The form factor and inner probability of a valence electron in Hellmann's pseudopotential, for l = 1

One particle moves in the 3D continuum with H = −½∇² + V, where V = −1/r + 2 exp(−2r)/r. Its lowest state with angular momentum l = 1 is ψ, with energy E₀. Enclose the form factor F = ⟨sin(qr)/(qr)⟩ at q = 1/4 and the inner probability P that r < 11/2, using trial functions that are r exp(−κr) times a polynomial of n terms. Bounds are rounded outwards. Widths are taken from the printed bounds; other table entries, intermediate steps and diagnostics use unrounded values.

The bound τ is rounded up, except where it multiplies another number. The table's energies E are rounded up too.

The core term is positive, so V ≥ −1/r, and the second l = 1 level is at least that Coulomb problem's, β = −1/18.

Take the radial trial function φ = g = r exp(−2r/5). Averages over the density g²r² are [rᵏ exp(−μr)] = (128/9375)(k + 4)!/(4/5 + μ)^(k + 5). Hφ = hg, with h = −1/(5r) − 2/25 + 2 exp(−2r)/r. So E = [h] = −1/25 − 2/25 + 32/12005 = −7043/60025 ≈ −0.11733, and [h²] = 4/1875 + 4/625 + 4/625 − 128/128625 − 128/300125 + 2/2025 ≈ 0.0144994, which before rounding leaves the variance σ² ≈ 0.00073199. By Temple and Eckart, φ's angle to ψ has tan θ ≤ τ = σ/(β − E) = 0.027055/0.061779 ≈ 0.43794.

Expanding ⟨ψ|A|φ⟩ about either state shows that their means differ by at most τ(Δ + Δ_ψ), where Δ and Δ_ψ are the standard deviations of A in φ and ψ. For A = sin(r/4)/(r/4), φ has ⟨A⟩ ≈ 0.6216 and ⟨A²⟩ ≈ 0.45394, so Δ = 0.2599. The gap limits ψ's spread: Aψ's excited part has the energy ½⟨A′²⟩, so Δ_ψ² ≤ ⟨A′²⟩/(2(β − E)) ≤ 0.3557², as |A′| ≤ 1/8. So ⟨A⟩ ≤ 0.6216 + 0.4379×(0.2599 + 0.3557) ≈ 0.8912, and likewise ⟨A⟩ ≥ 0.352.

In φ, P = 1 − (28059/625) exp(−22/5) ≈ 0.4488 = sin²(0.7341). A projector's angle changes by at most θ ≤ 0.4128, so P lies in [0.099, 0.831].

Each row takes the round κ with the least τ, in a range set by a numerical estimate of ⟨r⟩, with round coefficients up to n = 2 and Ritz vectors beyond, all evaluated in exact rationals. The times leave out the search:
n | κ | ms | E | σ | τ | F in φ | in ψ | P in φ | in ψ
1 | 2/5 | 0.4 | −0.117334 | 0.0271 | 0.438 | 0.6216 | [0.352, 0.892] | 0.4488 | [0.099, 0.831]
2 | 3/5 | 1 | −0.119679 | 0.0161 | 0.252 | 0.7080 | [0.570, 0.846] | 0.5806 | [0.337, 0.805]
3 | no smaller τ found | – | – | – | – | – | – | – | –
4 | 3/4 | 3 | −0.120107 | 0.00314 | 0.0487 | 0.7145 | [0.687, 0.742] | 0.5969 | [0.548, 0.644]
6 | 3/4 | 5 | −0.120143 | 0.000828 | 0.0129 | 0.7115 | [0.704, 0.719] | 0.5958 | [0.583, 0.609]
8 | 3/4 | 9 | −0.120143 | 0.000538 | 0.00834 | 0.7115 | [0.7068, 0.7162] | 0.5959 | [0.587, 0.605]
12 | 1 | 18 | −0.120143 | 0.000207 | 0.00321 | 0.7115 | [0.7097, 0.7134] | 0.5959 | [0.5927, 0.5991]

The last intervals are 0.52% and 1.1% of their middles wide. Finite differences (uncertified) give F = 0.7115 and P = 0.5959, and the rest of the spectrum from −0.054, so β keeps 98% of the gap. The worked φ's true tan θ is 0.19, against 0.44. For F, the true Δ_ψ is 0.210, against the last row's bound of 0.348.